Bounding H² instead of H: the Majorana–Hubbard model on a graph of six sites and seven bonds

The γᵢ are Hermitian, with γᵢγⱼ + γⱼγᵢ = 2δᵢⱼ, and act on 8 states, of both fermion parities. A string is a Hermitian product such as iγ₁γ₂, and squares to 1. Enclose the lowest eigenvalue E₀ of
  (a) H = 2iγ₁γ₂ + 2iγ₁γ₃ + 2iγ₂γ₃ − 2iγ₃γ₄ − 2iγ₄γ₅ + 3iγ₄γ₆ + 2iγ₅γ₆ + 3γ₁γ₃γ₄γ₆
  (b) H = iγ₁γ₂ + iγ₁γ₃ + iγ₂γ₃ + iγ₃γ₄ + iγ₄γ₅ + iγ₄γ₆ + iγ₅γ₆ + 2γ₁γ₃γ₄γ₅

Bounds are rounded outwards (lower ones down, upper ones up). Percentages come from the rounded numbers as printed.

(a) A sum Σ aP of mutually anticommuting strings squares to Σ a², so it is at least −√(Σ a²). Splitting the terms into such groups,
  2iγ₁γ₂ + 2iγ₂γ₃ + 3γ₁γ₃γ₄γ₆ ≥ −√(4 + 4 + 9) = −√17
  2iγ₁γ₃ − 2iγ₃γ₄ ≥ −√(4 + 4) = −2√2
  −2iγ₄γ₅ + 3iγ₄γ₆ + 2iγ₅γ₆ ≥ −√(4 + 9 + 4) = −√17
and E₀ ≥ −2√2 − 2√17 ≥ −11.0747.

In H², only commuting pairs leave cross terms:
  2(2iγ₁γ₂)(−2iγ₃γ₄) = 8γ₁γ₂γ₃γ₄
  2(2iγ₁γ₂)(−2iγ₄γ₅) = 8γ₁γ₂γ₄γ₅
  2(2iγ₁γ₂)(3iγ₄γ₆) = −12γ₁γ₂γ₄γ₆
  2(2iγ₁γ₂)(2iγ₅γ₆) = −8γ₁γ₂γ₅γ₆
  2(2iγ₁γ₃)(−2iγ₄γ₅) = 8γ₁γ₃γ₄γ₅
  2(2iγ₁γ₃)(3iγ₄γ₆) = −12γ₁γ₃γ₄γ₆
  2(2iγ₁γ₃)(2iγ₅γ₆) = −8γ₁γ₃γ₅γ₆
  2(2iγ₁γ₃)(3γ₁γ₃γ₄γ₆) = −12iγ₄γ₆
  2(2iγ₂γ₃)(−2iγ₄γ₅) = 8γ₂γ₃γ₄γ₅
  2(2iγ₂γ₃)(3iγ₄γ₆) = −12γ₂γ₃γ₄γ₆
  2(2iγ₂γ₃)(2iγ₅γ₆) = −8γ₂γ₃γ₅γ₆
  2(−2iγ₃γ₄)(2iγ₅γ₆) = 8γ₃γ₄γ₅γ₆
  2(−2iγ₃γ₄)(3γ₁γ₃γ₄γ₆) = 12iγ₁γ₆
  2(3iγ₄γ₆)(3γ₁γ₃γ₄γ₆) = −18iγ₁γ₃
So H² = 42 − 18iγ₁γ₃ + 8γ₁γ₂γ₃γ₄ + 8γ₁γ₂γ₄γ₅ − 12γ₁γ₂γ₄γ₆ − 8γ₁γ₂γ₅γ₆ − 12γ₂γ₃γ₄γ₆ + 8γ₁γ₃γ₄γ₅ − 12γ₁γ₃γ₄γ₆ − 8γ₁γ₃γ₅γ₆ − 12iγ₄γ₆ + 8γ₂γ₃γ₄γ₅ − 8γ₂γ₃γ₅γ₆ + 8γ₃γ₄γ₅γ₆ + 12iγ₁γ₆.

Grouping again,
  −18iγ₁γ₃ + 12iγ₁γ₆ − 12γ₂γ₃γ₄γ₆ − 8γ₂γ₃γ₅γ₆ + 8γ₃γ₄γ₅γ₆ ≤ √(324 + 144 + 144 + 64 + 64) = 2√185
  8γ₁γ₂γ₃γ₄ + 8γ₁γ₂γ₄γ₅ + 8γ₁γ₃γ₄γ₅ + 8γ₂γ₃γ₄γ₅ − 12iγ₄γ₆ ≤ √(64 + 64 + 64 + 64 + 144) = 20
  −12γ₁γ₂γ₄γ₆ − 12γ₁γ₃γ₄γ₆ ≤ √(144 + 144) = 12√2
  −8γ₁γ₂γ₅γ₆ − 8γ₁γ₃γ₅γ₆ ≤ √(64 + 64) = 8√2
Thus H² ≤ 62 + 20√2 + 2√185 and E₀ ≥ −10.8392.

For an upper bound, start from the uniform mixture with iγ₁γ₃ = iγ₄γ₆ = −1. With c = cos θ and s = sin θ, U = exp(iθG/2) has U†PU = cP + i·sPG if P anticommutes with G. Apply U in turn for
  G = iγ₂γ₃, c₁ = 12/13, s₁ = −5/13
  G = iγ₃γ₆, c₂ = 12/13, s₂ = −5/13
  G = iγ₁γ₂, c₃ = 12/13, s₃ = 5/13
  G = iγ₅γ₆, c₄ = 12/13, s₄ = 5/13
Only products of the fixed strings have nonzero means in the starting state, so ⟨iγ₁γ₂⟩ = s₁ = −5/13, ⟨iγ₁γ₃⟩ = −c₁c₂c₃ = −1728/2197, ⟨iγ₂γ₃⟩ = −c₁c₂s₃ = −720/2197, ⟨iγ₃γ₄⟩ = −s₂ = 5/13, ⟨iγ₄γ₅⟩ = c₂s₄ = 60/169, ⟨iγ₄γ₆⟩ = −c₂c₄ = −144/169, ⟨iγ₅γ₆⟩ = 0, ⟨γ₁γ₃γ₄γ₆⟩ = −c₁c₃c₄ = −1728/2197. This gives ⟨H⟩ = 2·(−5/13) + 2·(−1728/2197) + 2·(−720/2197) − 2·(5/13) − 2·(60/169) + 3·(−144/169) + 3·(−1728/2197) ≤ −9.3928.

Hence −10.8392 ≤ E₀ ≤ −9.3928, a gap of 15% of the trial energy's depth below the spectrum's mean (at 0). Numerically (uncertified) E₀ ≈ −10.0375, so the lower bound has 55% of the slack.

(b) Grouping the terms,
  iγ₁γ₂ + iγ₁γ₃ + iγ₂γ₃ ≥ −√(1 + 1 + 1) = −√3
  iγ₃γ₄ + iγ₄γ₅ ≥ −√(1 + 1) = −√2
  2γ₁γ₃γ₄γ₅ + iγ₄γ₆ + iγ₅γ₆ ≥ −√(4 + 1 + 1) = −√6
and E₀ ≥ −√2 − √3 − √6 ≥ −5.5958.

The cross terms are
  2(iγ₁γ₂)(iγ₃γ₄) = −2γ₁γ₂γ₃γ₄
  2(iγ₁γ₂)(iγ₄γ₅) = −2γ₁γ₂γ₄γ₅
  2(iγ₁γ₂)(iγ₄γ₆) = −2γ₁γ₂γ₄γ₆
  2(iγ₁γ₂)(iγ₅γ₆) = −2γ₁γ₂γ₅γ₆
  2(iγ₁γ₃)(iγ₄γ₅) = −2γ₁γ₃γ₄γ₅
  2(iγ₁γ₃)(iγ₄γ₆) = −2γ₁γ₃γ₄γ₆
  2(iγ₁γ₃)(iγ₅γ₆) = −2γ₁γ₃γ₅γ₆
  2(iγ₁γ₃)(2γ₁γ₃γ₄γ₅) = −4iγ₄γ₅
  2(iγ₂γ₃)(iγ₄γ₅) = −2γ₂γ₃γ₄γ₅
  2(iγ₂γ₃)(iγ₄γ₆) = −2γ₂γ₃γ₄γ₆
  2(iγ₂γ₃)(iγ₅γ₆) = −2γ₂γ₃γ₅γ₆
  2(iγ₃γ₄)(iγ₅γ₆) = −2γ₃γ₄γ₅γ₆
  2(iγ₃γ₄)(2γ₁γ₃γ₄γ₅) = −4iγ₁γ₅
  2(iγ₄γ₅)(2γ₁γ₃γ₄γ₅) = −4iγ₁γ₃
So H² = 11 − 4iγ₁γ₃ − 2γ₁γ₂γ₃γ₄ − 2γ₁γ₂γ₄γ₅ − 2γ₁γ₂γ₄γ₆ − 2γ₁γ₂γ₅γ₆ − 2γ₂γ₃γ₄γ₅ − 2γ₁γ₃γ₄γ₅ − 2γ₁γ₃γ₄γ₆ − 2γ₁γ₃γ₅γ₆ − 4iγ₄γ₅ − 2γ₂γ₃γ₄γ₆ − 2γ₂γ₃γ₅γ₆ − 2γ₃γ₄γ₅γ₆ − 4iγ₁γ₅.

Grouping again,
  −4iγ₁γ₃ − 4iγ₁γ₅ − 2γ₂γ₃γ₄γ₅ − 2γ₂γ₃γ₅γ₆ − 2γ₃γ₄γ₅γ₆ ≤ √(16 + 16 + 4 + 4 + 4) = 2√11
  −2γ₁γ₂γ₃γ₄ − 4iγ₄γ₅ − 2γ₁γ₂γ₄γ₆ − 2γ₁γ₃γ₄γ₆ − 2γ₂γ₃γ₄γ₆ ≤ √(4 + 16 + 4 + 4 + 4) = 4√2
  −2γ₁γ₂γ₄γ₅ − 2γ₁γ₂γ₅γ₆ ≤ √(4 + 4) = 2√2
  −2γ₁γ₃γ₄γ₅ − 2γ₁γ₃γ₅γ₆ ≤ √(4 + 4) = 2√2
Thus H² ≤ 11 + 8√2 + 2√11 and E₀ ≥ −5.3803.

For an upper bound, start from the uniform mixture with iγ₁γ₃ = iγ₄γ₅ = −1. Apply U in turn for
  G = iγ₁γ₄, c₁ = 15/17, s₁ = −8/17
  G = γ₁γ₃γ₄γ₆, c₂ = 24/25, s₂ = −7/25
  G = γ₂γ₃γ₄γ₅, c₃ = 24/25, s₃ = −7/25
  G = iγ₁γ₂, c₄ = 24/25, s₄ = 7/25
Then ⟨iγ₁γ₂⟩ = c₂s₃ = −168/625, ⟨iγ₁γ₃⟩ = −c₁c₃c₄ = −1728/2125, ⟨iγ₂γ₃⟩ = −c₁c₃s₄ = −504/2125, ⟨iγ₃γ₄⟩ = s₁ = −8/17, ⟨iγ₄γ₅⟩ = −c₁c₂ = −72/85, ⟨iγ₄γ₆⟩ = 0, ⟨iγ₅γ₆⟩ = s₂c₃ = −168/625, ⟨γ₁γ₃γ₄γ₅⟩ = −c₂c₃c₄ = −13824/15625. This gives ⟨H⟩ = −168/625 − 1728/2125 − 504/2125 − 8/17 − 72/85 − 168/625 + 2·(−13824/15625) ≤ −4.6750.

Hence −5.3803 ≤ E₀ ≤ −4.6750, a gap of 15% of the trial energy's depth below the spectrum's mean (at 0). Numerically E₀ ≈ −5.0000, so the lower bound has 54% of the slack.